Diffusion coefficient of an exclusion process with neighbour-dependent hopping

Each site of an infinite chain is empty (0) or holds a particle (1). Strings of adjacent sites change at these rates:
0101 ⇌ 0011: 1 both ways
1100 ⇌ 1010: 10 both ways
In equilibrium the sites are independent, and 0, 1 have probabilities 1/3, 2/3. Particles are conserved, so there is no gap: if nothing else is conserved, hydrodynamics predicts that a wave of small wave number k relaxes at the rate Dk². Bound the Green–Kubo coefficient D.

Bounds are rounded outwards (lower ones down, upper ones up). Percentages come from the printed bounds, and the one after “at least” is rounded down.

The density is 2/3, and the particle number's variance per site is χ = 2/9. By the Varadhan–Spohn formula, Dχ is the infimum of ΣPc(d + δG)². The sum is over the forward moves, of probability P, rate c and particle displacement d, and δG is the change in any weighted count G of local patterns. G = 0 gives Dχ ≤ (4/81) + (4/81)(10) = 44/81, so D ≤ 22/9.

Upper bounds. Let N count a pattern, with * for any site. Scaling one count optimally removes b²/A, where b = ΣPc·d·δG and A = ΣPc·δG². For G = N(11), the flux Pc splits by (d, δG) as (1, −1): 40/81, (1, 1): 4/81. The best distinct gains from a pattern of up to 4 sites that contains no 0, alone or less its mirror image:
G | b | A | D ≤
N(11) | −4/9 | 44/81 | 0.8081
N(1*1) | 4/9 | 572/729 | 1.312
N(111) | −8/27 | 88/243 | 1.354
N(11*1) | 88/729 | 296/2187 | 1.960
N(1111) | −16/81 | 176/729 | 1.718
N(1*11) − N(11*1) | −176/729 | 1936/6561 | 1.556
Together, N(11) and N(1*11) − N(11*1) have A = [[3564,1296], [1296,1936]]/6561 and b = (−4/9, −176/729). The weights −A⁻¹b = (0.688, 0.357) remove b·A⁻¹b, and give D ≤ 0.6797.

Lower bounds. Take other reversible rates a, of either sign, on the same moves, such that forward minus backward rates in a window equal h(window less its last site) − h(window less its first). Then ΣPa·δG = 0 for every G, and Cauchy–Schwarz gives Dχ ≥ (ΣPad)²/Σ(Pa²/c).
With each rule padded to 8 sites, take a = −1 for 00010100→00001100, −1 for 01010100→01001100, −1 for 10010100→10001100, 1 for 11010101→11001101, 1 for 11010110→11001110, 1 for 11010111→11001111, −1 for 00110000→00101000, −1 for 00110001→00101001, −1 for 00110010→00101010, 1 for 01110011→01101011, 1 for 10110011→10101011, 1 for 11110011→11101011, and otherwise 0. Then h = −[***11**] + [***11*1] + [***111*] − [***1111] + [**1*1**] − [**1*1*1] − [**1*11*] + [**1*111] − [**11***] + [**11*1*] + [**111**] − [**1111*] − [*1*1*1*] + [*1*1*11] + [*1*11**] − [*1*11*1] − [*11**11] − [*11*1**] + [*11*1*1] + [*11*11*] + [*111***] − [*1111**] − [1*1*1**] + [1*1*11*] + [1*11***] − [1*11*1*] − [11**11*] + [11*1*1*] + [111*1**] − [1111***], where brackets test a pattern. So Dχ ≥ (8/243)²/(814/32805), and D ≥ 80/407.

Optimizing over all patterns, or all such rates, within a window:
sites | independent choices of a | D ≥ | D ≤ | seconds
2 | – | – | 0.8081 | <0.01
3 | – | – | 0.8081 | <0.01
4 | 0 | none | 0.5143 | <0.01
5 | – | – | 0.5143 | <0.01
6 | 0 | none | 0.4769 | 0.03
7 | – | – | 0.4644 | 0.09
8 | 1 | 0.1965 | 0.4427 | 0.5
10 | 3 | 0.1965 | – | 1

So 80/407 ≤ D ≤ 0.4427, a width of 56% of the upper bound. The uncorrelated estimate G = 0 is too high by at least 452%. With the same rates at other densities (a on 8 sites, G on 7):
density | bound from G = 0 | D ≥ | D ≤
2/11 | 1.637 | 0.3328 | 0.3868
2/5 | 2.640 | 0.08623 | 0.4712
6/7 | 1.347 | 0.3132 | 0.3404
18/19 | 0.5485 | 0.1621 | 0.1636